Zero-point energy of ⁸⁸Sr²⁸Si from local energies

The ³Σ⁻ state of ⁸⁸Sr²⁸Si, not rotating and with electron spin ignored, is modelled in cm⁻¹ on the whole line by

H = −0.9611 d²/dx² + V, V = 12610y² − 200y³ + 200y⁴, y = 1 − e⁻ˣ < 1.

Here x = 1.1(r − 2.953) for a bond length r in Å, and the reduced mass 21.223 u gives the kinetic coefficient K = 0.9611. V was fitted to B3LYP/def2-TZVPP energies from 2.65 to 3.42 Å (rms error 2 cm⁻¹ about its unrounded minimum) and made to keep a single well outside that range; the rounded numbers define H.

Enclose the lowest eigenvalue E₀, and test the spectroscopic formulas for ⁸⁸Sr²⁸Si against it. All claims are about this model, not about experiment.

Bounds, including any figure marked "at least", are rounded outwards (lower ones down, upper ones up). Slacks and percentages come from the printed numbers.

Expanding, V = 12610(x² − 1.016x³ + 0.623x⁴ + …). Perturbation theory then gives levels Y₀₀ + ωₑ(v + ½) − ωₑxₑ(v + ½)², with ωₑ = 2√(0.9611·12610) = 220.1769379, ωₑxₑ = 0.9615533 and Dunham's constant Y₀₀ = 0.0075688.

A Morse curve D(y − η)² has levels (2v + 1)√(KD)(1 − η) − K(v + ½)². With D = 12560 and η = 0, V minus that curve is about 50y² − 200y³ + 200y⁴, which is at least −0.001 (lowest at y = 0.000). So

E₀ ≥ √(0.9611·12560) − 0.9611/4 − 0.001 ≥ 109.62.

For A = d/dx + W(y), H = K A†A + U with U = V − KW² + K(1 − y)dW/dy, so E₀ ≥ min U. A linear W repeats the Morse comparison. A term wy² in W would cancel the −200y³ at w ≈ −0.908, and keeps U bounded below for |w| < √(200/0.9611) = 14.4. Take

W = −0.50793 + 114.556y − 0.91y²,
U ≈ 109.85181 − 0.00302y − 1.729y² + 0.3816y³ + 199.2y⁴.

U has minima 109.84815 at y = −0.066 and 109.84797 at y = 0.066, so E₀ ≥ 109.8479. That removes 97% of the Morse bound's slack. It is still 0.0077 under the best upper bound below, 109.8556113. In an uncertified grid solution the discarded K⟨A†A⟩ accounts for under 10⁻⁵ cm⁻¹, and the rest is the mean of U above the bound.

From above, take φ = exp(−114.09x − 114.6e⁻ˣ). Integrating by parts, 229.2⟨yⁿ⁺¹⟩ = (1.02 − n)⟨yⁿ⟩ + n⟨yⁿ⁻¹⟩, so ⟨y⟩ = 0.004450, ⟨y²⟩ = 0.00436339008, ⟨y³⟩ = 2.0176×10⁻⁵ and ⟨y⁴⟩ = 5.69381×10⁻⁵. The kinetic energy is 0.9611·114.09/2, and

E₀ ≤ ⟨H⟩ ≈ 54.8259495 + 55.0223488 − 0.0040353 + 0.0113876, at most 109.855651.

The local energy Hφ/φ ≈ 109.892 + 2.203y − 12.28y² − 200y³ + 200y⁴ has variance σ² = 0.023290. Also V ≥ 12560y² − 0.1, which puts E₁ above 327.3. Temple's inequality, E₀ ≥ ⟨H⟩ − σ²/(E₁ − ⟨H⟩), then lowers ⟨H⟩ by 0.023290/(327.3 − 109.855651) ≈ 0.0001071, to E₀ ≥ 109.855543.

Now multiply φ by a polynomial F(y). Any positive ψ gives Barta's bound E₀ ≥ min Hψ/ψ, which is the factorization with W = −ψ′/ψ; a linear program chooses F for it. Temple's bound uses the F of lowest energy (Ritz's). Each slack is the distance below 109.8556113, relative to the anharmonic shift |E₀ − ωₑ/2| = 0.233.

degree ≤ | Barta | slack | Temple | slack | Ritz (upper) | time
0 | 83.25 | 11400% | 109.855543 | 0.029% | 109.855651 | 300 ms
2 | 99.81 | 4310% | 109.855540 | 0.031% | 109.855645 | 400 ms
4 | none better | – | 109.8556112 | 4.3×10⁻⁵% | 109.8556113 | 600 ms
6 | none better | – | 109.8556112 | 4.3×10⁻⁵% | 109.8556113 | 900 ms
8 | none better | – | 109.8556112 | 4.3×10⁻⁵% | 109.8556113 | 1.6 s

As x → ∞ (y → 1) the local energy tends to V(1) − Kp² = 12610 − 0.9611·114.09² = 99.81484309 for every F that is positive at y = 1, because φ decays faster than the true state. No Barta bound of this form can pass that value.

No Barta bound in the table passes Temple's for φ alone. For ⁸⁸Sr²⁸Si the best enclosure is 109.8556112 ≤ E₀ ≤ 109.8556113 cm⁻¹. Hence ωₑ/2 = 110.088 is too high by at least 0.23, ωₑ/2 − ωₑxₑ/4 = 109.84808 is too low by at least 0.0075 and ωₑ/2 − ωₑxₑ/4 + Y₀₀ = 109.8556494 is too high by at least 3.8×10⁻⁵.

Gaps and ratios use the printed bounds unless stated. Intermediate decimals and uncertified values are each rounded from full precision, but the tested formulas use the printed constants. The final lower bound is the table's at degree 4, and the worked certificates are lower rungs.